Order of two Bloch levels at S in an orthorhombic lattice with space group Pcc2

A particle in the infinite continuum has H = −∇² + V, with

V = −0.8 C₁ − 0.8 C₂ − C₃ − 0.6 C₄
C₁ = cos x
C₂ = cos x cos y
C₃ = sin x sin y sin z
C₄ = sin 2z

The coordinates are the phases bᵢ·r of the cell's reciprocal basis, so ∇² = ∂x² + 1.5∂y² + 2∂z², with energies in units of ħ²b₁²/2m. Reciprocal vectors G = (h, j, l) have integer entries, and |G|² = h² + 1.5j² + 2l².

At Bloch vector k = (1/2, 1/2, 0), sector A is odd under (x, y, z) → (−x, y, z + π) and (−x, −y, z). Sector B is even under (−x, −y, z) and (−x, y, z + π). Bound their lowest levels, E_A and E_B, and Δ = E_B − E_A.

Bounds are rounded outwards (lower ones down, upper ones up), and each term in a sum's upper bound is rounded up. Percentages, and bounds on Δ for this V, come from the printed numbers.

Term by term V ≥ −(0.8×1 + 0.8×1 + 1×1 + 0.6×1) = −3.2, and subdividing the cell proves V ≥ v = −2.21.

Sector A has symmetrized waves of kinetic energy 0.625, 2.625, 2.625, …, of which nine are needed.

function | kinetic energy t | mean square
f₁ = sin(x/2) cos(y/2) | 0.625 | 1/4
f₂ = sin(3x/2) cos(y/2) | 2.625 | 1/4
f₃ = cos(x/2) sin(y/2) sin z | 2.625 | 1/8
f₄ = sin(x/2) cos(3y/2) | 3.625 | 1/4
f₅ = cos(3x/2) sin(y/2) sin z | 4.625 | 1/8
f₆ = sin(3x/2) cos(3y/2) | 5.625 | 1/4
f₇ = cos(x/2) sin(3y/2) sin z | 5.625 | 1/8
f₈ = cos(3x/2) sin(3y/2) sin z | 7.625 | 1/8
f₉ = sin(x/2) cos(y/2) sin 2z | 8.625 | 1/8

C₁f₁ = −(1/2) f₁ + (1/2) f₂
C₂f₁ = −(1/4) f₁ + (1/4) f₂ − (1/4) f₄ + (1/4) f₆
C₃f₁ = (1/4) f₃ − (1/4) f₅ + (1/4) f₇ − (1/4) f₈
C₄f₁ = f₉
Vf₁ = 0.6 f₁ − 0.6 f₂ − 0.25 f₃ + 0.2 f₄ + 0.25 f₅ − 0.2 f₆ − 0.25 f₇ + 0.25 f₈ − 0.6 f₉

So f₁ has energy θ = 0.625 + 0.6 = 1.225, and squared couplings (after normalization) w₂ = 0.6² = 0.36, w₃ = 0.25²/2 = 0.03125, w₄ = 0.2² = 0.04, w₅ = 0.25²/2 = 0.03125, w₆ = 0.2² = 0.04, w₇ = 0.25²/2 = 0.03125, w₈ = 0.25²/2 = 0.03125 and w₉ = 0.6²/2 = 0.18. W = V − v is nonnegative with mean 2.81 in f₁, so Cauchy–Schwarz gives W ≥ |Wf₁⟩⟨Wf₁|/⟨f₁, Wf₁⟩ (Aronszajn). This rank-one term lifts the lowest level of −∇² + v from −1.585 to at least E, for any E between that and the next level, 0.415, at which Σ w/(t + v − E) ≤ 2.81²/(E + 1.585) − 2.81. At E = 0.16 the left side is 0.39125/0.255 + 0.04/1.255 + 0.03125/2.255 + 0.07125/3.255 + 0.03125/5.255 + 0.18/6.255 ≤ 1.535 + 0.032 + 0.014 + 0.022 + 0.006 + 0.029 = 1.638 and the right is at least 1.714, so E_A ≥ 0.16. V averages 0 in f₂, so f₁ + u f₂ has energy (1.225 − 1.2 u + 2.625 u²)/(1 + u²), and u = 0.37 gives E_A ≤ 1.01.

Sector B starts at t = 0.625, 2.625, 2.625, …, of which nine are needed.

function | t | mean square
g₁ = cos(x/2) cos(y/2) | 0.625 | 1/4
g₂ = cos(3x/2) cos(y/2) | 2.625 | 1/4
g₃ = sin(x/2) sin(y/2) sin z | 2.625 | 1/8
g₄ = cos(x/2) cos(3y/2) | 3.625 | 1/4
g₅ = sin(3x/2) sin(y/2) sin z | 4.625 | 1/8
g₆ = cos(3x/2) cos(3y/2) | 5.625 | 1/4
g₇ = sin(x/2) sin(3y/2) sin z | 5.625 | 1/8
g₈ = sin(3x/2) sin(3y/2) sin z | 7.625 | 1/8
g₉ = cos(x/2) cos(y/2) sin 2z | 8.625 | 1/8

C₁g₁ = (1/2) g₁ + (1/2) g₂
C₂g₁ = (1/4) g₁ + (1/4) g₂ + (1/4) g₄ + (1/4) g₆
C₃g₁ = (1/4) g₃ + (1/4) g₅ + (1/4) g₇ + (1/4) g₈
C₄g₁ = g₉
Vg₁ = −0.6 g₁ − 0.6 g₂ − 0.25 g₃ − 0.2 g₄ − 0.25 g₅ − 0.2 g₆ − 0.25 g₇ − 0.25 g₈ − 0.6 g₉

Here θ = 0.625 − 0.6 = 0.025, and w₂ = 0.6² = 0.36, w₃ = 0.25²/2 = 0.03125, w₄ = 0.2² = 0.04, w₅ = 0.25²/2 = 0.03125, w₆ = 0.2² = 0.04, w₇ = 0.25²/2 = 0.03125, w₈ = 0.25²/2 = 0.03125 and w₉ = 0.6²/2 = 0.18. Now W has mean 1.61, and E = −0.4 lies between −1.585 and 0.415. The sum is 0.39125/0.815 + 0.04/1.815 + 0.03125/2.815 + 0.07125/3.815 + 0.03125/5.815 + 0.18/6.815 ≤ 0.481 + 0.023 + 0.012 + 0.019 + 0.006 + 0.027 = 0.568, against 1.61²/1.185 − 1.61 ≥ 0.577, so E_B ≥ −0.4. V averages 0 in g₂, so g₁ + u g₂ has energy (0.025 − 1.2 u + 2.625 u²)/(1 + u²), and u = 0.22 gives E_B ≤ −0.10.

So far −1.41 ≤ Δ ≤ −0.26, which already puts B lower. Now let P project on a sector's n functions of least kinetic energy, listed above or not. Ritz's upper bound ignores the rest. Schur's lower bound keeps the couplings to them, but lowers V to −2.21 among them. Aronszajn's lowers W = V + 2.21 ≥ 0 to WP(PWP)⁻¹PW, and also bounds the second level, which Temple's inequality needs.

sector | n | Ritz (upper) | Schur | Aronszajn | Temple | (upper − best lower)/splitting | time
A | 1 | 1.23 | 0.05 | 0.16 | no bound | 99% | 3 ms
A | 4 | 0.97 | 0.83 | 0.84 | 0.11 | 12% | 2 ms
A | 10 | 0.936 | 0.885 | 0.887 | 0.707 | 4.5% | 3 ms
A | 28 | 0.90155 | 0.90098 | 0.90100 | 0.89494 | 0.051% | 5 ms
A | 63 | 0.901080 | 0.901063 | 0.901063 | 0.900718 | 0.0016% | 10 ms
B | 1 | 0.03 | −0.49 | −0.40 | −1.89 | 40% | 5 ms
B | 4 | −0.113 | −0.211 | −0.204 | −0.354 | 8.4% | 5 ms
B | 10 | −0.146 | −0.186 | −0.184 | −0.247 | 3.5% | 5 ms
B | 28 | −0.17714 | −0.17738 | −0.17737 | −0.17848 | 0.021% | 7 ms
B | 63 | −0.177328 | −0.177348 | −0.177348 | −0.177524 | 0.0019% | 13 ms

Hence −1.078428 ≤ Δ ≤ −1.078391, and B is lower. Among all the levels at this k (uncertified), E_A is band 4 and E_B is band 1.

First-order perturbation theory gives Δ = −1.2. Second order gives 1.225 − 0.39125/2 − 0.04/3 − 0.03125/4 − 0.07125/5 − 0.03125/7 − 0.18/8 ≈ 0.967 for A, which is provably too high, by about 6.1% of |Δ|. For B it gives 0.025 − 0.39125/2 − 0.04/3 − 0.03125/4 − 0.07125/5 − 0.03125/7 − 0.18/8 ≈ −0.233, which is provably too low, by about 5.2% of |Δ|.

With λV in place of V, second order predicts Δ ≈ −1.2 λ.

λ | predicted | certified Δ
−1 | 1.20 | [1.07, 1.08]
0.25 | −0.300 | [−0.298, −0.297]
0.5 | −0.600 | [−0.584, −0.583]
1 | −1.20 | [−1.08, −1.07]
2 | −2.40 | [−1.71, −1.70]
4 | −4.80 | [−2.31, −2.30]